The occupation of 5σu in dichlorine from density matrices under an energy cap

Dichlorine, Cl₂, has a bond of 2.01 Å along z. Ĥ is the Coulomb Hamiltonian of 10 electrons (24 more are frozen) in 8 orbitals: 5σg² 2πu⁴ 2πg⁴ of Hartree–Fock (RHF) in cc-pVTZ, and the span of their 3 most occupied MP2 natural virtuals. Its rounded integrals define a finite-basis problem, not the continuum one. Energies are in mEh, with totals counted from E(RHF) = −918.998 Eh. The Fock levels are 5σg −593, 2πu −566, 2πg −445, 5σu 112 and 3πu 551. Percentages are uncertified weights of vectors in excitations i → a of the RHF determinant (only the largest are listed).

ψ is the lowest of 178 ¹Ag states (in D₂h), and A is the occupation of 5σu, the number of electrons in that orbital. Operators are projected on these states. Enclose ⟨A⟩ in ψ by semidefinite programs over the 196 elements of the one- and two-electron density matrices, given the electron number N, the spin S and an upper bound U on the energy. Bounds are rounded outwards. Widths are taken from the printed bounds; other table entries, intermediate steps and diagnostics use unrounded values.

The one-electron matrix of A has the rounded eigenvalues 0 (×7), 1. Filling the unrounded ones from either end with 5 pairs gives A₋ = 0 ≤ A ≤ A₊ = 2. Every state has ⟨O†O⟩ ≥ 0 for O ~ aa (D), a†a† (Q) and a†a (G), and ⟨O†O + OO†⟩ ≥ 0 for aaa (T1) and a†aa (T2). For O ~ a†a that keep its spin and spatial symmetry, the eigenstate ψ also obeys 2 Brillouin equations ⟨[Ĥ, O]⟩ = 0 (B) and, being the lowest, stability, ⟨[O†, [Ĥ, O]]⟩ ≥ 0 (St). So ⟨A⟩ lies between the extremes of A over all density matrices that pass these tests and have ⟨Ĥ⟩ ≤ U; no gap is needed. With U = −51.73, from full CI, verified dual solutions give these intervals, whose widths are in units of 0.0462, the distance from RHF's 0 to the uncertified true 0.0462:
conditions | largest block | seconds | energy ≥ | ⟨A⟩ | width
D and occupations ≤ 2 | 10 | 0.25 | −4834 | [A₋, A₊] | 43
DQ | 10 | 0.38 | −245 | [A₋, 1.41] | 31
DQG | 12 | 0.72 | −59.1 | [0.01, 0.14] | 2.8
DQG + B | 12 | 0.73 | −59.1 | [0.01, 0.14] | 2.8
DQG + T1 + T2 | 74 | 10 | −51.93 | [0.039, 0.056] | 0.37
DQG + T1 + T2 + B | 74 | 9.8 | −51.93 | [0.039, 0.056] | 0.37

B removes under 3% of the DQG width. It cannot raise the energy bound, since the relaxed set is closed under orbital rotations. T1 and T2 take the distance from that bound to U from 7.37 to 0.2, for which a square-root law predicts a width of 0.13×√(0.2/7.37) ≈ 0.021; it is 0.017. Keeping occupations between 0 and 2, DQG + B gives [0.01, 0.16] without D, [0.00, 0.34] without Q and [A₋, 1.41] without G.

On states of this N and S, with the squares O†O sorted by O's spin, the DQG certificates read, with rounded multipliers, A − 0.01 ⪰ 0.00173(U − Ĥ) + squares, whose mean in ψ includes 44% from singlet G, 25% from singlet Q and 17% from triplet Q; and 0.14 − A ⪰ 0.00673(U − Ĥ) + squares, whose mean in ψ includes 49% from singlet G, 19% from singlet Q and 17% from triplet G. DQG's extreme one-electron density matrices (uncertified) differ most in:
element | of A | at the minimum | in ψ | at the maximum
5σu | 1 | 0.018 | 0.046 | 0.136
5σg | 0 | 1.984 | 1.956 | 1.921
2πg (one orbital) | 0 | 1.991 | 1.988 | 1.963
2πu (one orbital) | 0 | 1.995 | 1.996 | 1.988
The minimum has a violated doublet T2 condition, led by a†(2πg) a(3πu) a(5σg). The maximum has a violated doublet T2 condition, led by a†(3πu) a(3πu) a(2πg).

Looser caps give these intervals, beside the extremes over genuine states under the same cap:
cap U | all ¹Ag states (uncertified) | DQG | DQG + B | DQG + B + St
none | – | [A₋, A₊] | [A₋, A₊] | [A₋, A₊]
0 (RHF) | [0.00, 0.34] | [A₋, 0.41] | [A₋, 0.41] | [A₋, 0.41]
−50.0 (CISD) | [0.026, 0.074] | [0.01, 0.15] | [0.01, 0.15] | [0.01, 0.15]
−51.73 (full CI) | [0.0447, 0.0479] | [0.01, 0.14] | [0.01, 0.14] | [0.01, 0.14]